Inner projections for two particles on a sphere around a magnetic monopole, with dipolar repulsion

Two charged particles on a sphere that is pierced evenly by five flux quanta have H = ½(π₁² + π₂²) + V, with V = 100/r³ along the chord r, for unit radius. The π are kinetic momenta, every Landau level is kept, and there is no Zeeman term. E is the lowest level with total angular momentum 0, whose states are spatially antisymmetric.

Bounds are rounded outwards (lower ones down, upper ones up). Gaps come from the printed numbers.

Write the state as f(r) times the free state in the lowest Landau level. On f, H = 5/2 + K + V, and means ⟨…⟩ have the weight r¹¹ on [0, 2]. Here Krᵏ = ¼k(k + 12) rᵏ − k(k + 10) rᵏ⁻², so Kr = −11/r + (13/4)r and Kr² = −24 + 7r². Its levels are 0, 7, 16, 27, … ⟨Krᵏ⟩ = 0 and ⟨r⟩ = 24/13 give ⟨r⁻¹⟩ = 6/11, ⟨r²⟩ = 24/7, ⟨r³⟩ = 32/5, ⟨r⁴⟩ = 12, ⟨r⁵⟩ = 384/17, ⟨r⁶⟩ = 128/3 and ⟨r⁷⟩ = 1536/19.

Schwarz's inequality gives V ≥ |g⟩⟨g|/⟨g²/V⟩ for any g. Choosing g = (K − ε)f makes this weaker repulsion solvable: it lifts as many of K's levels above ε as the quadratic form G = ⟨fg⟩ + ⟨g²/V⟩ has negative directions. Try f = 1, with Kf = 0 and 1/V = r³/100:
⟨r³f²⟩ = ⟨r³⟩ = 32/5.
So G = (8/125)ε² − ε, negative from 0 to 15.625. K's next level is 7, so this proves only E − 5/2 ≥ 7.

At ε = 15.093, two levels must be lifted:
f = 1 + 0.2461r − 0.4084r²
g = −2.7071/r − 5.2914 − 2.9145623r + 3.3051812r²
⟨fg⟩ ≈ −0.2702
⟨g²/V⟩ ≈ 0.1023;
f = 1 − 2.024r + 0.9736r²
g = 22.264/r − 38.4594 + 23.970232r − 7.8793448r²
⟨fg⟩ ≈ −5.764248
⟨g²/V⟩ ≈ 5.764177.
G ≈ [[−0.1679, 5.93×10⁻⁵], [5.93×10⁻⁵, −0.000071]] is negative definite, so E − 5/2 ≥ 15.093. Bazley's projection on 1, 2, 4 and 8 of K's eigenfunctions gives 7.000, 15.0919, 15.0943808 and 15.094384458.

Building f from the first n of 1, r, r², …, with Rayleigh–Ritz in the same, encloses E − 5/2. Gaps are relative to V's shift of this level, about 15.1.
n | lower | upper | gap | time
2 | 15.08 | 15.24 | 1.1% | 10 ms
3 | 15.0931 | 15.1004 | 0.048% | 20 ms
4 | 15.094368 | 15.094426 | 0.00038% | 10 ms
6 | 15.0943844574 | 15.0943844588 | 9.3×10⁻⁹% | 20 ms
So, with Bazley's lower bound, 17.594384458 ≤ E ≤ 17.5943844588.